Testing the largest local energy for a quadratic-plus-quartic potential in two dimensions

(a) A particle in two dimensions has H = −∇² + V with V = r⁴ + 2r² (ħ²/2m = 1). E₀ is its lowest energy. The ground state has no node, so work among radial states. Here ∇²ψ = ψ″ + ψ′/r, with weight r. Let φ > 0 have −φ′/φ = W, where W = 2r². Prove or refute the claim E₀ ≤ sup Hφ/φ.
(b) As in (a), with V = 2r⁴ + 2r² and W = 4r².
(c) As in (a), with V = 9r⁴ + 2r² and W = 3r² + r/2.

Bounds are rounded outwards (lower ones down, upper ones up). Gaps and percentages come from the rounded numbers as printed.

(a) The local energy is U = Hφ/φ = V + div W − W², where div W = W′ + W/r. Here
  div W = 6r and W² = 4r⁴
  U = −3r⁴ + 2r² + 6r
  61/12 − U = 3r⁴ − 2r² − 6r + 61/12 = 3(r² − 5/6)² + 3(r − 1)² ≥ 0
so sup U ≤ 61/12 < 5.084. As φ = e^(−2r³/3) decays, its energy is an average of U, and the claim is true.

The other half of Barta's inequality, E₀ ≥ inf U, holds for any other W too, and needs no decay. With W = kr² + br + a, U = (1 − k²)r⁴ − 2bkr³ + (−2ak − b² + 2)r² + (3k − 2ab)r + 2b − a² + a/r, and inf U is largest near a = 0.0534, b = 1.49 and k = 0.421. For W = 5r²/12 + 3r/2 + 1/20,
  div W = 5r/4 + 3 + 1/(20r) and W² = 25r⁴/144 + 5r³/4 + 55r²/24 + 3r/20 + 1/400
  U = 119r⁴/144 − 5r³/4 − 7r²/24 + 11r/10 + 1199/400 + 1/(20r)
  r(U − 9247/2700) = 119r⁵/144 − 5r⁴/4 − 7r³/24 + 11r²/10 − 923r/2160 + 1/20 = (r − 1)²[(r − 1/4)²(119r/144 + 4/5) + 37r²/4320 + 727r/34560] + r⁴/135 ≥ 0
so E₀ ≥ 9247/2700 > 3.424.

Upper bound. The state ψ = e^(−ar²/2) has ⟨rⁿ⁺²⟩/⟨rⁿ⟩ = (n + 2)/(2a), and kinetic energy a. So ⟨H⟩ = a + 2/a² + 2/a, which has a minimum near a = 2.00, and a = 2 gives E₀ ≤ 2 + 1/2 + 1 = 7/2 = 3.5.

So 3.424 ≤ E₀ ≤ 3.500, a gap of 2.2% of the zero-point energy. Numerically (uncertified) E₀ ≈ 3.4873. On the same scale the lower bound misses it by 1.8%, and the upper bounds 5.084 and 3.500 by 46% and 0.36%.

(b) Here
  div W = 12r and W² = 16r⁴
  U = −14r⁴ + 2r² + 12r
  37/6 − U = 14r⁴ − 2r² − 12r + 37/6 = 14(r² − 5/12)² + (29/3)(r − 18/29)² + 25/2088 ≥ 0
so sup U ≤ 37/6 < 6.167. As φ = e^(−4r³/3) decays, its energy is an average of U, and the claim is true.

With W = kr² + br + a, U = (2 − k²)r⁴ − 2bkr³ + (−2ak − b² + 2)r² + (3k − 2ab)r + 2b − a² + a/r, and inf U is largest near a = 0.0736, b = 1.58 and k = 0.674. For W = 3r²/4 + 3r/2 + 1/10,
  div W = 9r/4 + 3 + 1/(10r) and W² = 9r⁴/16 + 9r³/4 + 12r²/5 + 3r/10 + 1/100
  U = 23r⁴/16 − 9r³/4 − 2r²/5 + 39r/20 + 299/100 + 1/(10r)
  r(U − 6857/1800) = 23r⁵/16 − 9r⁴/4 − 2r³/5 + 39r²/20 − 59r/72 + 1/10 = (r − 1)²[(23/16)r(r − 1/3)² + (113/72)(r − 1/4)² + r/180 + 11/5760] + r⁴/72 + r³/240 ≥ 0
so E₀ ≥ 6857/1800 > 3.809.

Upper bound. The state ψ = e^(−ar²/2) has ⟨rⁿ⁺²⟩/⟨rⁿ⟩ = (n + 2)/(2a), and kinetic energy a. So ⟨H⟩ = a + 4/a² + 2/a, which has a minimum near a = 2.33, and a = 5/2 gives E₀ ≤ 5/2 + 16/25 + 4/5 = 197/50 = 3.94.

So 3.809 ≤ E₀ ≤ 3.940, a gap of 3.4% of the zero-point energy. Numerically (uncertified) E₀ ≈ 3.9023. On the same scale the lower bound misses it by 2.4%, and the upper bounds 6.167 and 3.940 by 58% and 0.97%.

(c) Here
  div W = 9r + 1 and W² = 9r⁴ + 3r³ + r²/4
  U = −3r³ + 7r²/4 + 9r + 1
  46/5 − U = 3r³ − 7r²/4 − 9r + 41/5 = (r − 6/5)²(3r + 209/40) + (9/40)(r − 26/15)² ≥ 0
so sup U ≤ 46/5 = 9.2. As φ = e^(−r³ − r²/4) decays, its energy is an average of U, and the claim is true.

With W = kr² + br + a, U = (9 − k²)r⁴ − 2bkr³ + (−2ak − b² + 2)r² + (3k − 2ab)r + 2b − a² + a/r, and inf U is largest near a = 0.121, b = 2.00 and k = 1.66. For W = 9r²/5 + 9r/5 + 1/5,
  div W = 27r/5 + 18/5 + 1/(5r) and W² = 81r⁴/25 + 162r³/25 + 99r²/25 + 18r/25 + 1/25
  U = 144r⁴/25 − 162r³/25 − 49r²/25 + 117r/25 + 89/25 + 1/(5r)
  r(U − 53/10) = 144r⁵/25 − 162r⁴/25 − 49r³/25 + 117r²/25 − 87r/50 + 1/5 = (r − 1/4)²[(r − 3/4)²(144r/25 + 1901/400) + (23/80)(r − 37/92)²] + (72/575)(r − 47/96)² ≥ 0
so E₀ ≥ 53/10 = 5.3.

Upper bound. The state ψ = e^(−ar²/2) has ⟨rⁿ⁺²⟩/⟨rⁿ⟩ = (n + 2)/(2a), and kinetic energy a. So ⟨H⟩ = a + 18/a² + 2/a, which has a minimum near a = 3.50, and a = 7/2 gives E₀ ≤ 7/2 + 72/49 + 4/7 = 543/98 < 5.541.

So 5.300 ≤ E₀ ≤ 5.541, a gap of 4.4% of the zero-point energy. Numerically (uncertified) E₀ ≈ 5.4830. On the same scale the lower bound misses it by 3.3%, and the upper bounds 9.200 and 5.541 by 68% and 1.1%.